The Neumann gap of a polyomino of 20 squares

· · · A B · · ·
· · C D E F · ·
G H I J K L M ·
· N O · · P Q R
S T · · · · · ·

With ∂ψ/∂n = 0 on the boundary of these 20 unit squares, the continuum −∇² has λ₁ = 0. Bound λ₂. Refine the bounds with high-order elements.

Bounds are rounded outwards (lower ones down, upper ones up). Widths come from the printed bounds.

Let m be the mean of ψ on a square. Over adjacent pairs, Σ(m − m′)² ≤ ∫|∇ψ|², and the variance within the squares is at most ∫|∇ψ|²/π². Adding the variances between and within them gives 1/λ₂ ≤ 1/a + 1/π², where a is the gap of the squares' graph Laplacian.

Dropping BE, CI, EK, FL, NO and PQ leaves a tree. Join every pair of squares by its path. By Cauchy–Schwarz, 20/a is at most the largest total length of the paths through one link.

link | smaller side | sizes | each side's summed distances to it | total length
IJ | GHINOST | 7, 13 | 13, 31 | 7×13 + 13×13 + 7×31 = 477
JK | KLMPQR | 6, 14 | 12, 33 | 6×14 + 14×12 + 6×33 = 450
KL | LMPQR | 5, 15 | 7, 47 | 5×15 + 15×7 + 5×47 = 415
DJ | ABCDEF | 6, 14 | 7, 38 | 6×14 + 14×7 + 6×38 = 410
HI | GHNST | 5, 15 | 7, 45 | 5×15 + 15×7 + 5×45 = 405
LM | MQR | 3, 17 | 3, 63 | 3×17 + 17×3 + 3×63 = 291
HN | NST | 3, 17 | 3, 61 | 3×17 + 17×3 + 3×61 = 285
MQ | QR | 2, 18 | 1, 80 | 2×18 + 18×1 + 2×80 = 214
NT | ST | 2, 18 | 1, 78 | 2×18 + 18×1 + 2×78 = 210
AD | AB | 2, 18 | 1, 56 | 2×18 + 18×1 + 2×56 = 166
DE | EF | 2, 18 | 1, 56 | 2×18 + 18×1 + 2×56 = 166
QR | R | 1, 19 | 0, 98 | 19 + 98 = 117
ST | S | 1, 19 | 0, 96 | 19 + 96 = 115
AB | B | 1, 19 | 0, 74 | 19 + 74 = 93
EF | F | 1, 19 | 0, 74 | 19 + 74 = 93
LP | P | 1, 19 | 0, 68 | 19 + 68 = 87
GH | G | 1, 19 | 0, 66 | 19 + 66 = 85
CD | C | 1, 19 | 0, 58 | 19 + 58 = 77
IO | O | 1, 19 | 0, 56 | 19 + 56 = 75

So a ≥ 20/477 and λ₂ ≥ 0.0417. The full Laplacian has the diagonal (2, 2, 2, 4, 4, 2, 1, 3, 4, 3, 3, 4, 2, 3, 2, 2, 3, 1, 1, 2). With 0.107 taken off it, the pivots are 1.89, 1.36, 1.89, 2.63, 2.43, 1.48, 0.893, 1.77, 2.65, 1.75, 1.32, 1.66, 1.29, 2.04, −0.122, 4.67, 3.09, 0.570, 0.893, 0.0059. Only O's is negative, so a > 0.107 and λ₂ ≥ 0.105. From above, try a bilinear ψ with these corner values:

  ·   ·   ·  −3  −4  −5   ·   ·   ·
  ·   ·   5   1  −4  −8 −11   ·   ·
 18  17  10   4  −3 −10 −15 −19   ·
 18  17  15   9  −3 −13 −18 −21 −23
 24  21  18  15   · −18 −19 −22 −23
 24  23  22   ·   ·   ·   ·   ·   ·

Summed from A to T, ∫|∇ψ|² = (94 + 60 + 250 + 244 + 192 + 154 + 6 + 184 + 366 + 604 + 456 + 204 + 112 + 112 + 252 + 124 + 60 + 16 + 34 + 82)/6 = 601, ∫ψ² = (268 + 1020 + 1024 + 130 + 1500 + 4432 + 11028 + 7918 + 3432 + 406 + 2118 + 7158 + 12046 + 11398 + 7434 + 10462 + 14430 + 17830 + 19060 + 15916)/36 = 24835/6 and ∫ψ = 1/4. Without its mean, ψ gives λ₂ ≤ 0.146. On triangles of diameter h, Crouzeix–Raviart elements with Liu's correction, and conforming linear ones, give these lower and upper bounds:

h | edges | lower | upper | width/upper | time
1 | 135 | 0.116 | 0.147 | 21% | 8 ms
1/2 | 510 | 0.124 | 0.136 | 8.8% | 20 ms
1/4 | 1980 | 0.1278 | 0.1323 | 3.4% | 30 ms
1/8 | 7800 | 0.1291 | 0.1309 | 1.4% | 0.2 s (also bounding λ₃ to λ₆)

The finest mesh also proves λ₃ ≥ ρ = 0.359. For a normalized trial state u of energy Λ < ρ and a field σ with div σ = −Λu and σ·n = 0 on the walls, let η² = ∫|σ − ∇u|². Lehmann–Goerisch gives 1/λ₂ ≤ 1/Λ + ρη²/(Λ²(ρ − Λ)).

degree | triangles | η² | lower | upper Λ | width/upper | time
2 | 80 | 0.0034 | 0.1271 | 0.13231 | 3.9% | 10 ms
3 | 320, graded | 4.54×10⁻⁵ | 0.129922 | 0.129994 | 0.055% | 30 ms
4 | 560, graded | 1.24×10⁻⁶ | 0.1299601 | 0.1299621 | 0.0015% | 0.1 s